Exactly solvable pieces for the spin-3/2 Heisenberg model on the breathing kagome lattice, J = (2/3, 1)

Spins 3/2 sit on the infinite breathing kagome lattice. Its 2D cell has three sites (A1 to A3), and A2(1,−1) is A2 shifted by (1,−1) cells. Each cell's six bonds form two symmetry classes:
class 1, J₁ = 2/3: A1–A2, A1–A3, A2–A3 (making triangles)
class 2, J₂ = 1: A1–A2(1,−1), A1–A3(0,−1), A2–A3(−1,0) (making triangles)
H = Σ J Sᵢ·Sⱼ counts each bond once, with ħ = 1. Bound the ground-state energy per site, e.

Decimal bounds are rounded outwards (lower ones down, upper ones up). Gaps and percentages come from the printed numbers.

Let cₖ be the mean of ⟨S·S⟩ over class k. The classes have 1 and 1 bonds per site, so e = (2/3)c₁ + c₂. An operator inequality on a small piece, averaged over its symmetry copies, constrains c₁ and c₂ in any state. Minimizing e under such constraints gives a lower bound. A piece's sites are numbered as listed, and a sum of spins shares its letter with its quantum number.

Single bonds allow −15/4 ≤ c₁, c₂ ≤ 9/4, so e ≥ −25/4, with the optimum c = (−15/4, −15/4).

Stars.
(a) On the three-arm star {A1, A2, A3(0,−1), A2(1,−1)}, K = S₂+S₃+S₄ and T = S₁+K give S₁·K = (1/2)T(T+1) − (1/2)K(K+1) − 15/8, with minimum −33/4 at (K, T) = (9/2, 3) (next −27/4 at (7/2, 2), then −21/4 at (5/2, 1)). Its bonds 1–2 (class 1) and 1–3, 1–4 (class 2) give c₁ + 2c₂ ≥ −33/4, which the last optimum's −45/4 violates.
(b) On the four-arm star {A1, A2, A3, A3(0,−1), A2(1,−1)}, K = S₂+S₃+S₄+S₅ and T = S₁+K give S₁·K = (1/2)T(T+1) − (1/2)K(K+1) − 15/8, with minimum −21/2 at (K, T) = (6, 9/2) (next −9 at (5, 7/2), then −15/2 at (4, 5/2)). Its bonds 1–2, 1–3 (class 1) and 1–4, 1–5 (class 2) give 2c₁ + 2c₂ ≥ −21/2, which the last optimum's −15 violates.
By (a) and (b), e = (1/3)(c₁ + 2c₂) + (1/6)(2c₁ + 2c₂) ≥ −11/4 − 7/4 = −9/2, now at c = (−9/4, −3).

Simplices.
(c) On the triangle {A1, A3(0,−1), A2(1,−1)}, T = S₁+S₂+S₃ gives S₁·S₂ + S₁·S₃ + S₂·S₃ = (1/2)T(T+1) − 45/8, with minimum −21/4 at T = 1/2 (next −15/4 at 3/2, then −5/4 at 5/2). Its three bonds of class 2 give 3c₂ ≥ −21/4, which the last optimum's −9 violates.
(d) The triangle {A1, A2, A3} has the levels of (c). Its three bonds of class 1 give 3c₁ ≥ −21/4, which the last optimum's −27/4 violates.
By (c) and (d), e = (1/3)(3c₂) + (2/9)(3c₁) ≥ −7/4 − 7/6 = −35/12, now at c = (−7/4, −7/4).

Pieces with weighted inner bonds.
(e) On the bow tie {A1, A2, A3, A3(0,−1), A2(1,−1)}, K = S₂+S₃, L = S₄+S₅, M = K+L and T = S₁+M give 4S₁·M + 3S₄·S₅ + 3S₂·S₃ = 2T(T+1) − 2M(M+1) + (3/2)L(L+1) + (3/2)K(K+1) − 30, with minimum −69/2 at (K, L, M, T) = (1, 1, 2, 1/2), (1, 2, 3, 3/2) and (2, 2, 4, 5/2) (next −63/2), up to swapping like groups of sites. Its bonds 1–2, 1–3, 2–3 (class 1) and 1–4, 1–5, 4–5 (class 2), counted with their weights, give 11c₁ + 11c₂ ≥ −69/2, which the last optimum's −77/2 violates.
By (c) and (e), e = (1/9)(3c₂) + (2/33)(11c₁ + 11c₂) ≥ −7/12 − 23/11 = −353/132, now at c = (−61/44, −7/4).

Trial states give upper bounds.
Point the spins in a plane, with A1 at 0°, A2 at 120°, A3 at 240° in every cell. Then c₁ = (9/4)cos 120° and c₂ = (9/4)cos 120°, so e ≤ −15/8 = −1.875.
Put A3 down and A1 and A2 up in every cell. Then 2 of 3 and 2 of 3 bonds are antiparallel, so c = (−3/4, −3/4) and e ≤ −5/4 = −1.25.
On each antiparallel bond, with i up and j down, now apply exp(−2iθ SˣᵢSʸⱼ), and write s = sin θ, u = cos θ. These gates commute, and a partner of spin S shortens a site's mean spin by u^(2S). Summing 2S over a site's partners gives m = 6 (A1, A2) and 12 (A3). With g = uᵐ⁻¹, a gated bond's ⟨S·S⟩ is multiplied by gᵢgⱼ + s(gᵢ + gⱼ), and any other's by u^(2S) for each partner that its ends don't share:
  c₁ = (3/4)u⁶ − (3/2)u¹⁶ − (3/2)su⁵ − (3/2)su¹¹
  c₂ = (3/4)u⁶ − (3/2)u¹⁶ − (3/2)su⁵ − (3/2)su¹¹
At s = 0.14, c ≈ (−0.96176, −0.96176) and e ≤ −1.6029.
Or isolate the triangle {A1, A3(0,−1), A2(1,−1)}, repeated in every cell. Rotation-averaged ground states make all other bonds vanish. On {A1, A3(0,−1), A2(1,−1)}, the levels are those of (c). So e ≤ (−21/4)/3 = −7/4 = −1.75.

Each row keeps the pieces above it, except in the last column. Gaps run from the exact fractions above to the −15/8 of the coplanar state, relative to its magnitude.
pieces added | inequalities kept for these pieces (the strongest for each left side) | e ≥ | gap | e ≥ from these and single bonds
single bonds | 4 | −6.2500 | 233% | −6.2500
stars | 5 | −4.5000 | 140% | −4.5000
simplices | 2 | −2.9167 | 56% | −2.9167
pieces with weighted inner bonds | 44 | −2.6743 | 43% | −2.7410
The last column also rests on:
  5c₂ ≥ −39/4, from weights 2 (1–2, 1–3) and 1 (2–3) on the triangle {A1, A3(0,−1), A2(1,−1)}
  for pieces with weighted inner bonds, e = (1/15)(5c₂) + (2/33)(11c₁ + 11c₂) ≥ −13/20 − 23/11 = −603/220
Of the inequalities kept in all rows together, 45 aren't printed above, as no bound in the table needs them.

So −2.6743 ≤ e ≤ −1.8750. The coplanar state, with c = (−9/8, −9/8), leaves slack 15/8 in (c) and 39/4 in (e). Multiplied by 1/9 and 2/33, that is 26% and 74% of the gap of 211/264. With e ≤ −15/8, single bonds and the lettered inequalities force −1.750 ≤ c₁ ≤ −0.187; −1.750 ≤ c₂ ≤ −0.708.

Varying J₁ alone needs no new inequality. The bound is then a broken line:
J₁ | optimal c | e ≥
0 to 1 | (−61/44, −7/4) | −7/4 − (61/44)J₁
1 to 2 | (−7/4, −61/44) | −61/44 − (7/4)J₁